Saturation field of competing exchange on a bond-depleted body-centred cubic lattice, J = (−1, 0.6, 0.6)

Spins 1/2 sit on an infinite body-centred cubic lattice with 2/5 of its bonds removed. Its 3D cell has five sites (A1 to A4, B), and A2(−1,0,0) is A2 shifted by (−1,0,0) cells. Each cell's twelve bonds form three symmetry classes:
class 1, J₁ = −1: A1–A2(−1,0,0), A1–A4, A2–A3(−1,0,0), A3–A4 (making chains)
class 2, J₂ = 0.6: A1–A2, A1–A4(−1,0,0), A2–A3, A3–A4(1,0,0) (making chains)
class 3, J₃ = 0.6: A1–B(0,−1,1), A2–B(0,0,1), A3–B, A4–B(0,−1,0) (making four-arm stars)
H = Σ J Sᵢ·Sⱼ − h Σ Sᶻᵢ counts each bond once, with ħ = 1. Bound h*, the least h at which the fully polarized state is a ground state.

Bounds are rounded outwards (lower ones down, upper ones up). Gaps come from the printed bounds.

Let p₁, p₂, p₃ average the singlet projector Π = 1/4 − S·S by class, and n average ν = 1/2 − Sᶻ. A cell's energy exceeds the polarized state's by 4p₁ − 2.4 p₂ − 2.4 p₃ + 5hn. Since 0 ≤ Πᵢⱼ ≤ νᵢ + νⱼ, and the antiferromagnetic couplings sum to 1.8 at A1 and 2.4 at B, h* ≤ 2.4.

Give a magnon, or one flipped spin, the amplitudes u = −3, 2, −3, −3, 4 on A1, A2, A3, A4, B, changing sign with each step along the first axis. A bond's Π is then (Δu)²/2, and by class Σ(Δu)² is 2 × 1² = 2, 2 × 5² + 2 × 6² = 122 and 2² + 3 × 7² = 151. So h* ≥ (−2 + 0.6 × 122 + 0.6 × 151)/(2 × 47) = 809/470 > 1.721.

This optimized state lies below the polarized one for h under its entry, by interval arithmetic.
state | h* ≥
one magnon, with Bloch phases (180°, 90°, 90°) per cell | 1.817
A search for compact bound states of two, three or four magnons found none that beats one magnon.

Spread the coefficients of 4p₁ − 2.4 p₂ − 2.4 p₃ + 5hn over a cluster to make an operator W, perhaps with added terms whose weights cancel over equivalent places. If W ≥ 0, then summing its symmetry copies shows that no state lies below the polarized one, so h* ≤ h. Here is one of 49 clusters tried with tuned weights, the best trade-off of bound and simplicity in its size range:
I, a hexagon: A1, A2, B(0,0,1), A3(0,0,1), A4(0,0,1), B(0,−1,1)
The table has the best h at which a search by Newton's method certified each, to 0.001, with the number of free weights in brackets.
cluster | sites | equal weights | tuned weights | added pair terms | added three-site terms | gap relative to 1.817 | seconds
I | 6 | 2.814 | 1.819 (7) | 1.819 (15) | 1.819 (19) | 0.11% | 0.8

At h = 1.82, number the sites of I from 1 to 6 and share out these weights evenly:
Π, class 1, total 4: 4 over 4–5
Π, class 2, total −2.4: −2.4 over 1–2
Π, class 3, total −2.4: −0.6 over 1–6; −0.6 over 2–3; −0.6 over 3–4; −0.6 over 5–6
ν, A sites, total 7.28: 3.013 over 1; 3.013 over 2; 0.627 over 4; 0.627 over 5
ν, B sites, total 1.82: 0.91 over 3; 0.91 over 6
With 1 to 6 flipped spins, W's lowest levels are 0.00086, 0.18, 0.69, 1.9, 3.4, 9.1. Interval Cholesky factorization proves W ≥ 0.00086 outside the polarized state, where it vanishes, so h* ≤ 1.82. The table's 1.819 comes from a separate certificate at that h, with the weights tuned to seven decimals.

The best upper bound is the table's entry for I with tuned weights, whose certificate isn't printed. So 1.817 ≤ h* ≤ 1.819. The two sides are only 0.002 apart.